Moment hierarchy for a compass–Heisenberg-type model on the triangle-decorated kagome lattice, K = (−1, −1), J = 0.2

Spins 1/2 with Pauli matrices σ = (X, Y, Z) sit on the infinite kagome lattice with an extra site joined to both ends of every bond. Its 2D cell has nine sites (A1 to A3, B1 to B6), and A2(0,1) is A2 shifted by (0,1) cells. Each cell's 18 bonds form two symmetry classes:
class 1, K₁ = −1: x-bonds A1–A2, A1–A2(0,1), A1–A3, A1–A3(−1,1), A2–A3, A2–A3(−1,0) (original bonds, making a connected net)
class 2, K₂ = −1: y-bonds A1–B1, A1–B2, A2–B3, A2–B4, A3–B5, A3–B6; z-bonds A1–B4, A1–B5(−1,1), A2–B2(0,−1), A2–B6, A3–B1, A3–B3(1,0) (making a connected net)
H = Σ K σᵞᵢσᵞⱼ + J Σ σᵢ·σⱼ counts each bond once, with J = 0.2. Here γ is the bond's own axis. Bound the ground-state energy per site, e.

Bounds and proved ranges are rounded outwards (lower ends down, upper ends up). Gaps and percentages come from the printed numbers.

Let k₁, k₂ be the means of ⟨σᵞσᵞ⟩ over each class and c₁, c₂ those of ⟨σ·σ⟩ over each class. Then e = −(2/3)k₁ − (4/3)k₂ + (2/15)c₁ + (4/15)c₂. A symmetry that permutes the bonds' axes permutes X, Y and Z with them, by a rotation that includes time reversal if the permutation is odd. One bond is diagonal in Bell states, with levels 0.4, 1.2, −0.8, −0.8. Term by term, e ≥ −2 × 0.8 = −1.6000.

Any state bounds e from above. These repeat a unit along the given cell vectors, perhaps with commuting or disjoint gates on top, so that interval arithmetic can evaluate them on the infinite lattice.
optimized unit | repeated by | e ≤
27 unentangled spins | (1,1) (1,−2) | −0.8046
nine spins with 18 commuting gates exp(−iθSᶻSᶻ), one a bond, in local axes | (1,0) (0,1) | −0.8564
one 16-site and one 11-site cluster | (1,0) (1,−3) | −0.8521
one 9-site cluster joined by two 4-site gates | (1,0) (0,1) | −0.8639

The matrix ⟨P†Q⟩ over any list of operators is positive semidefinite in every state. A ground state averaged over symmetries keeps its energy, so entries can be equated under translations and 12 point operations, and many vanish or coincide by spin symmetries and time reversal. Optimizing over the remaining entries, or moments, is a semidefinite program, whose dual certificate is verified in interval arithmetic. Lists are centred on A1 and B1, with 1 included, and reach is the sum of an operator's sites' distances from the centre, in bonds. For example, with A1, A2, B1, B4 as sites 0 to 3, the matrix's real part includes
P \ Q | X₀ | X₁ | X₂ | iZ₀Y₂ | iZ₀Y₃
X₀ | 1 | k₁ | ⟨X₀X₂⟩ | k₂ | ⟨Y₀Y₃⟩
X₁ | k₁ | 1 | ⟨X₁X₂⟩ | 0 | 0
X₂ | ⟨X₀X₂⟩ | ⟨X₁X₂⟩ | 1 | −⟨Y₀Y₃⟩ | 0
iZ₀Y₂ | k₂ | 0 | −⟨Y₀Y₃⟩ | 1 | ⟨Y₂Y₃⟩
iZ₀Y₃ | ⟨Y₀Y₃⟩ | 0 | 0 | ⟨Y₂Y₃⟩ | 1

rung | operators added (how many at each centre) | moments | e ≥ | relative gap to −0.8639 | uncertified k₁, k₂, c₁, c₂ | seconds
1 | X, Y, Z to reach 1 (27+9); H's own bond strings to reach 1 (24+6) | 25 | −0.9583 | 11% | 0.57, 0.51, 0.38, 0.20 | <0.1
2 | X, Y, Z to reach 3 (183+108); H's own bond strings to reach 4 (138+69) | 1205 | −0.9566 | 11% | 0.58, 0.51, 0.39, 0.20 | 1
3 | other Pauli strings on bonds to reach 2 (84+18) | 1333 | −0.9017 | 4.4% | 0.62, 0.41, 0.45, −0.01 | 1
4 | X, Y, Z to reach 6 (735+582); H's own bond strings to reach 5 (258+141); other Pauli strings on bonds to reach 4 (276+138) | 4351 | −0.8980 | 3.9% | 0.63, 0.40, 0.47, −0.05 | 41

Starting from rung 3's −0.9017, each group of operators is either dropped or extended by one shell, and the extensions' gains were used to choose rung 4:
operators | e ≥ if dropped | next reach (how many) | moments | e ≥ if extended
X, Y, Z | −0.9566 | 4 (327+225) | 1550 | −0.8993
H's own bond strings | −0.9017 | 5 (258+141) | 2406 | −0.9017
other Pauli strings on bonds | −0.9566 | 3 (204+90) | 1978 | −0.8996
Of the extensions that were run, that of X, Y, Z gains most, 0.0024 or 6.3% of that rung's gap.

Rung 4 raises the −1.6000 found by hand to −0.8980, with a separate certificate that isn't printed. So −0.8980 ≤ e ≤ −0.8639, which is 0.0593 to 0.0934 below the unentangled state's −0.8046. Minimizing and maximizing a mean under rung 3 and e ≤ −0.8639 bounds it too.
symmetry-averaged mean | rung 4, uncertified | best trial state | proved range
k₁ | 0.625 | 0.896 | 0.234 to 0.962
k₂ | 0.398 | 0.171 | 0.111 to 0.594
c₁ | 0.469 | 0.912 | not run
c₂ | −0.047 | −0.602 | −0.763 to 0.444

At other values of J, rung 3 and a state with commuting gates, its repeating unit and angles chosen afresh for each row, give these bounds, beside the rung's uncertified means:
J | e ≥ | e ≤ | relative gap | k₁ | k₂ | c₁ | c₂
−0.4 | −1.6769 | −1.5878 | 5.6% | 0.47 | 0.48 | 0.94 | 0.88
−0.2 | −1.3268 | −1.2281 | 8.0% | 0.52 | 0.48 | 0.91 | 0.82
0 | −1.0187 | −0.9114 | 12% | 0.56 | 0.49 | 0.56 | 0.49
0.4 | −0.9424 | −0.9393 | 0.33% | 0.98 | 0.07 | 0.98 | −0.85
0.6 | −1.0755 | −1.0724 | 0.29% | 0.98 | −0.06 | 0.98 | −1.12
1 | −1.5476 | −1.4615 | 5.9% | 0.57 | −0.22 | 0.41 | −1.30